The order of the low levels of two electrons on charges 3/2 and 3/4 at R = 2 bohr

Two electrons move in the continuum around fixed point charges: X(1) and X(2) are a distance R apart, where R = 2. In atomic units Ĥ = h₁ + h₂ + 1/r₁₂, with h = −∇²/2 − (3/2)/r_X(1) − (3/4)/r_X(2). Energies omit the Coulomb energy among the centres, (9/8)/2 = 0.5625. The point group is C∞v, of whose rotations about the z axis only multiples of 45° are used to sort the states. Levels are numbered 1¹Σ⁺, 2¹Σ⁺, … in each sector. How much of their order can be proved?

Bounds are rounded outwards (lower ones down, upper ones up). Gaps come from the printed numbers.

The states of h below −0.125 are counted by the eigenvalues above 1 of its Birman–Schwinger kernel. Expanding that in 1300 Sturmians, with a bound on the rest, shows that eigenvalue number 31 is at most 0.925, so there are only 30: 10×σ + 6×π + 3×δ + φ. Gaussian orbitals |i⟩ approximate those, and 7×σ + 3×π + δ more allow for correlation. Bounds on their residuals prove h ≥ Σ eᵢ|i⟩⟨i| − 0.125(1 − P), where P projects on all 45. These are the main ones used below, with their radius about the centre of charge, their mean inverse distance from each kind of centre (which shows where they sit) and their e:

orbital | √⟨r²⟩ | ⟨1/r_X(1)⟩ | ⟨1/r_X(2)⟩ | e
1σ | 1.26 | 1.47 | 0.56 | −1.5164
2σ | 2.17 | 0.59 | 0.90 | −0.7811
1π | 2.87 | 0.45 | 0.39 | −0.5404
3σ | 3.81 | 0.42 | 0.28 | −0.4710

Without repulsion a configuration has its bare energy, the sum of its e. A state with an electron outside P is only known to lie above −1.5164 − 0.125 = −1.6414, a ceiling on every bound from these orbitals. Bazley's projection restores part of the repulsion: by Cauchy–Schwarz, 1/r₁₂ is at least the operator that is (Q r₁₂ Q)⁻¹ on a set Q of configurations and 0 elsewhere, so that replacement lowers every level. Here Q holds all 2025 products, and the true Ĥ in the same space gives upper bounds (13 s). Each gap is relative to the level's distance below the one-electron ion at −1.516.

level | leading configuration (uncertified) | its bare energy | lower | upper | gap
1¹Σ⁺ | (1σ)² 87% | −1.5164 − 1.5164 = −3.0328 | −2.281 | −2.254 | 3.7%
1³Σ⁺ | 1σ 2σ 94% | −1.5164 − 0.7811 = −2.2975 | −1.898 | −1.894 | 1.1%
2¹Σ⁺ | 1σ 2σ 70% | −1.5164 − 0.7811 = −2.2975 | −1.798 | −1.783 | 5.6%
1³Π | 1σ 1π 79% | −1.5164 − 0.5404 = −2.0568 | −1.715 | −1.712 | 1.5%
2³Σ⁺ | 1σ 3σ 80% | −1.5164 − 0.4710 = −1.9874 | −1.705 | −1.702 | 1.6%
1¹Π | 1σ 1π 65% | −1.5164 − 0.5404 = −2.0568 | −1.697 | −1.692 | 2.8%
3¹Σ⁺ | 1σ 3σ 61% | −1.5164 − 0.4710 = −1.9874 | −1.686 | −1.682 | 2.4%

The same calculation puts every other level at −1.642 or above, so exactly 3·1 + 1·2 + 2·3 + 1·6 = 17 states lie lower, counting each level's spin and spatial degeneracy. The proved order is 1¹Σ⁺ < 1³Σ⁺ < 2¹Σ⁺ < 1³Π < 2³Σ⁺ < 1¹Π < 3¹Σ⁺. Repulsion puts 2³Σ⁺ below 1¹Π, although 1σ 3σ starts 0.0694 above 1σ 1π.

Separate Temple–Lehmann bounds with correlated Gaussians narrow 1¹Σ⁺ to [−2.25707448, −2.25707065], 1³Σ⁺ to [−1.8951047, −1.8950828], 2¹Σ⁺ to [−1.78629, −1.78601] and 1³Π to [−1.713469, −1.713069].

Where one configuration makes up at least half of both a triplet and a singlet of the same symmetry, the best of these enclosures test Hund's rule. The means are those of the pure configuration in each spin:

configuration | levels | ⟨r₁₂⟩ | ⟨1/r₁₂⟩ | singlet − triplet | lower level
1σ 2σ | 1³Σ⁺, 2¹Σ⁺ | 2.67, 2.28 | 0.433, 0.605 | [0.1087928, 0.1090947] | triplet
1σ 1π | 1³Π, 1¹Π | 2.99, 2.75 | 0.398, 0.475 | [0.016069, 0.021469] | triplet
1σ 3σ | 2³Σ⁺, 3¹Σ⁺ | 3.60, 3.52 | 0.327, 0.397 | [0.016, 0.023] | triplet